Effective mass along ∇z from the ground state's density, in a hexagonal lattice with space group P31c

In the infinite continuum, H = −∇² + (∇²√ρ)/√ρ has ground state √ρ, where

ρ = 1 + 0.15 C₁ − 0.1 C₂ + 0.2 C₃
C₁ = [sin x − sin y − sin(x − y)] cos z
C₂ = sin(2x − y) − sin(x − 2y) − sin(x + y)
C₃ = [sin 2x − sin 2y − sin(2x − 2y)] sin z

The coordinates are the phases of the reciprocal basis vectors, in which ∇² = ∂x² + ∂x∂y + ∂y² + 1.5∂z². For small k along ∇z the lowest band is φ|k|². Bound φ = m/m*, which is also a mean-field condensate's superfluid fraction at this density.

Bounds are rounded outwards (lower ones down, upper ones up). Percentages come from the printed numbers.

For periodic u, the state √ρ exp(iκ(z + u)) has energy κ²J, where J = ⟨ρ|∇(z + u)|²⟩ is a mean over the cell. The best u is exact to order κ², so φ = min J/1.5. Subdividing the cell proves 0.35 ≤ ρ ≤ 1.65, so φ ≥ 0.35. By Cauchy–Schwarz, any conserved current also gives a lower bound. A uniform one gives φ ≥ 1/⟨1/ρ⟩ ≥ 0.92, and straight streamlines (Leggett) the mean of each line's harmonic mean, φ ≥ 0.94. At fixed z, ρ averages to 1, so no u(z) improves on φ ≤ 1.

Any u has a residual r = ∇·ρ∇(z + u), and correcting it would lower J by exactly ⟨r (−∇·ρ∇)⁻¹ r⟩. Replacing ρ there by its extremes puts the minimum between J − R/0.35 and J − R/1.65, where R = ⟨r (−∇²)⁻¹ r⟩. These 18 waves are needed, with −∇²f = tf:

wave | t | mean square
f₁ = [sin x − sin y − sin(x − y)] sin z | 2.5 | 3/4
f₂ = [sin 2x − sin 2y − sin(2x − 2y)] cos z | 5.5 | 3/4
f₃ = cos x + cos y + cos(x − y) | 1 | 3/2
f₄ = sin 2z | 6 | 1/2
f₅ = cos(3x − 2y) + cos(3x − y) + cos(2x − 3y) + cos(2x + y) + cos(x − 3y) + cos(x + 2y) | 7 | 3
f₆ = [cos x + cos y + cos(x − y)] cos 2z | 7 | 3/4
f₇ = [cos x + cos y + cos(x − y)] sin 2z | 7 | 3/4
f₈ = sin(3x − 2y + z) − sin(3x − y + z) + sin(2x − 3y − z) − sin(2x + y − z) − sin(x − 3y − z) + sin(x + 2y − z) | 8.5 | 3
f₉ = sin(3x − 2y − z) − sin(3x − y − z) + sin(2x − 3y + z) − sin(2x + y + z) − sin(x − 3y + z) + sin(x + 2y + z) | 8.5 | 3
f₁₀ = cos 3x + cos 3y + cos(3x − 3y) | 9 | 3/2
f₁₁ = cos(2x − y + 2z) + cos(x − 2y − 2z) + cos(x + y − 2z) | 9 | 3/2
f₁₂ = sin(2x − y + 2z) − sin(x − 2y − 2z) − sin(x + y − 2z) | 9 | 3/2
f₁₃ = cos(2x − y − 2z) + cos(x − 2y + 2z) + cos(x + y + 2z) | 9 | 3/2
f₁₄ = sin(2x − y − 2z) − sin(x − 2y + 2z) − sin(x + y + 2z) | 9 | 3/2
f₁₅ = [cos 2x + cos 2y + cos(2x − 2y)] sin 2z | 10 | 3/4
f₁₆ = cos(3x − 2y + 2z) + cos(3x − y + 2z) + cos(2x − 3y − 2z) + cos(2x + y − 2z) + cos(x − 3y − 2z) + cos(x + 2y − 2z) | 13 | 3
f₁₇ = cos(3x − 2y − 2z) + cos(3x − y − 2z) + cos(2x − 3y + 2z) + cos(2x + y + 2z) + cos(x − 3y + 2z) + cos(x + 2y + 2z) | 13 | 3
f₁₈ = [cos 3x + cos 3y + cos(3x − 3y)] cos 2z | 15 | 3/4

∇z·∇C₁ = −1.5 f₁, ∇z·∇C₂ = 0 and ∇z·∇C₃ = 1.5 f₂. So u = 0 has r = −0.225 f₁ + 0.3 f₂ and R = 0.225²×(3/4)/2.5 + 0.3²×(3/4)/5.5 ≈ 0.02746, giving 0.947 ≤ φ ≤ 0.989. Next vary u in f₁.

−∇·(C₁∇f₁) = (9/4) f₄ − (7/4) f₇ + (9/8) f₁₂ − (9/8) f₁₄ − (5/4) f₁₅
−∇·(C₂∇f₁) = f₈ − f₉
−∇·(C₃∇f₁) = −(1/4) f₃ + (1/2) f₅ − (1/2) f₆ − (3/4) f₁₀ + (3/4) f₁₁ + (3/4) f₁₃ − (5/8) f₁₆ − (5/8) f₁₇ + (3/2) f₁₈

With coefficient c₁, J = 1.5 + 0.3375 c₁ + 1.875 c₁². Near its minimum, u = −0.09 f₁ has J ≈ 1.4848 and
r = 0.3 f₂ − 0.0045 f₃ + 0.030375 f₄ + 0.009 f₅ − 0.009 f₆ − 0.023625 f₇ − 0.009 f₈ + 0.009 f₉ − 0.0135 f₁₀ + 0.0135 f₁₁ + 0.0151875 f₁₂ + 0.0135 f₁₃ − 0.0151875 f₁₄ − 0.016875 f₁₅ − 0.01125 f₁₆ − 0.01125 f₁₇ + 0.027 f₁₈.
Then R ≈ 0.0128 (its largest parts being 96% from f₂, 0.60% from f₄ and 0.47% from f₇), so 0.965 ≤ φ ≤ 0.985. The best u has the symmetry of ∇z·∇ρ, and all such waves up to a cutoff give:

symmetrized waves in u | J/1.5 ≤ | φ ≥ | φ ≤ | width/(1 − φ) | time
8 with t ≤ 5.5 | 0.9816 | 0.9796 | 0.9812 | 8.3% | 0.7 ms
23 with t ≤ 9 | 0.98123 | 0.98024 | 0.98102 | 4.1% | 0.6 ms
52 with t ≤ 18 | 0.98090 | 0.98075 | 0.98087 | 0.63% | 0.9 ms
119 with t ≤ 31 | 0.980847 | 0.980824 | 0.980842 | 0.094% | 2 ms
267 with t ≤ 54 | 0.98083772 | 0.98083683 | 0.98083753 | 0.0037% | 3 ms
452 with t ≤ 76.5 | 0.98083738 | 0.98083729 | 0.98083736 | 0.00037% | 9 ms

So 1.01953702 ≤ m*/m ≤ 1.01953710. Second order in ρ − 1 gives 1 − 0.02746/1.5, which is provably too high, by about 4.5% of 1 − φ. Along ∇x, φ lies in [0.9773, 0.9774], so that direction is heavier.

Changing the modulation gives:

ρ | second order | certified φ
1 + 0.075 C₁ − 0.05 C₂ + 0.1 C₃ | 0.9954 | [0.9953, 0.9954]
1 − 0.1 C₂ + 0.2 C₃ | 0.9918 | [0.9915, 0.9916]
1 + 0.15 C₁ + 0.2 C₃ | 0.9817 | [0.9809, 0.9810]
1 + 0.15 C₁ − 0.1 C₂ | 0.9899 | [0.9896, 0.9897]